Free energy of a spin-1 Heisenberg cluster of six sites

Quantum spins a, b, c, d, e, f of size 1 have H = ΣJ S·S′ = −(a·b + a·d + b·c + c·d) + a·e + b·e + c·e + d·e + e·f. With ħ and Boltzmann's constant 1, bound F = −T ln Z at T = 1.

Bounds are rounded outwards (lower ones down, upper ones up), and the gaps between them come from the printed numbers.

There are 3⁶ = 729 states. With X = S(S + 1) = 2, the means mₙ of Hⁿ over them are m₁ = 0, m₂ = ΣJ²XX′/3 = (4×2² + 5×2²)/3 = 12 and, with four triangles, abe, ade, bce and cde, m₃ = (2/3)ΣΠ(JX) − ΣJ³XX′/6 = (2/3)(−4×8) − 4/6 = −22. Exact integer traces give the next ones as 4024/9, −6170/3, 730664/27, −15037022/81.

Adding angular momenta, −b·(a + c) ≥ −2, −d·(a + c) ≥ −2 and e·(a + b + c + d + f) ≥ −6, so H ≥ −10. Likewise −b·(a + c) ≤ 3, −d·(a + c) ≤ 3 and e·(a + b + c + d + f) ≤ 5, so H ≤ 11.

Z/729 is the mean over the spectrum of φ(x) = exp(−x), whose derivatives alternate in sign. A Gauss, Radau or Lobatto rule replaces the spectrum by a few weighted nodes with the same first K moments. It fixes none, one or both of those two ends as nodes, and the others are the roots of an orthogonal polynomial. By Hermite's remainder it overestimates Z if it has a node at −10, and otherwise underestimates it.
K = 2: Radau gives (3/28) φ(−10) + (25/28) φ(6/5) ≈ 2360 + 0.3, so F ≥ −14.359.
   Radau gives (121/133) φ(−12/11) + (12/133) φ(11) ≈ 2.7084 + 2×10⁻⁶, so F ≤ −7.588.
K = 3: Lobatto gives 0.07279 φ(−10) + 0.8891 φ(17/49) + (209/5481) φ(11) ≈ 1603 + 1 + 6×10⁻⁷, so F ≥ −13.972.
   Gauss, from the roots of 6x² + 11x − 72, gives (16/43) φ(−9/2) + (27/43) φ(8/3) ≈ 33.49 + 0.04, so F ≤ −10.104.
K = 4: Radau, from the roots of 171x² − 224x − 1407, gives 0.035967 φ(−10) + 0.5282 φ(−2.287) + 0.4358 φ(3.597) ≈ 792.2 + 5.2 + 0.01, so F ≥ −13.274.
   Radau, from the roots of 1395x² + 5159x − 13902, gives 0.264131 φ(−5.50763) + 0.7225 φ(1.809) + 0.01341 φ(11) ≈ 65.13 + 0.12 + 2×10⁻⁷, so F ≤ −10.769.
K = 5: Lobatto, from the roots of 83259x² + 20979x − 730178, gives 0.02926 φ(−10) + 0.4230 φ(−3.090) + 0.5422 φ(2.838) + 0.005517 φ(11) ≈ 644.5 + 9.3 + 0.03 + 9×10⁻⁸, so F ≥ −13.075.
   Gauss, from the roots of x³ + 3.7026x² − 30.471x − 22.431, gives 0.1132 φ(−7.407) + 0.6017 φ(−0.6892) + 0.2851 φ(4.394) ≈ 186.5 + 1.2 + 0.004, so F ≤ −11.826.
K = 6: Radau, from the roots of x³ − 1.1167x² − 24.158x + 17.222, gives 0.021314 φ(−10) + 0.22580 φ(−4.743) + 0.58355 φ(0.7044) + 0.16934 φ(5.155) ≈ 469.5 + 25.9 + 0.3 + 0.001, so F ≥ −12.798.
   Radau, from the roots of x³ + 5.887x² − 22.39x − 44.20, gives 0.08288 φ(−7.996) + 0.5213 φ(−1.522) + 0.3933 φ(3.631) + 0.002535 φ(11) ≈ 246.1 + 2.4 + 0.01 + 4×10⁻⁸, so F ≤ −12.107.

Twenty traces took 0.2 s. Gaps are relative to −T ln 729 − F, which is 6.02 at the last row's midpoint, and some odd K are skipped.
K | F ≥ | F ≤ | gap
6 | −12.798 | −12.107 | 11%
7 | −12.730 | −12.449 | 4.7%
8 | −12.648 | −12.516 | 2.2%
9 | −12.631 | −12.584 | 0.78%
10 | −12.614 | −12.595 | 0.32%
12 | −12.6083 | −12.6063 | 0.033%
14 | −12.60777 | −12.60762 | 0.0025%
16 | −12.6077319 | −12.6077240 | 0.00013%
17 | −12.6077309 | −12.6077294 | 2.5×10⁻⁵%
For the lower bound at K = 6, the bond-by-bond floor −14 gives −14.366.

The susceptibility has χT = tr M²e^(−H/T)/Z, with M = ΣSᶻ. The same rules bound that trace, on the spectrum weighted by M², and it is divided by the opposite bound on Z. The mean of M² over all states is ΣX/3 = 4, that of M²H is (2/9)ΣJXX′ = 8/9, and higher powers of H give 460/9, −2936/27, 166700/81, −2698744/243. With K = 12:
T | F ≥ | F ≤ | χT ≥ | χT ≤
4 | −28.079 | −28.078 | 4.007 | 4.008
2 | −16.736 | −16.735 | 4.596 | 4.597
1 | −12.609 | −12.606 | 5.65 | 5.67
1/2 | −11.17 | −11.12 | 6.05 | 6.78
1/4 | −10.57 | −10.45 | 4.97 | 9.99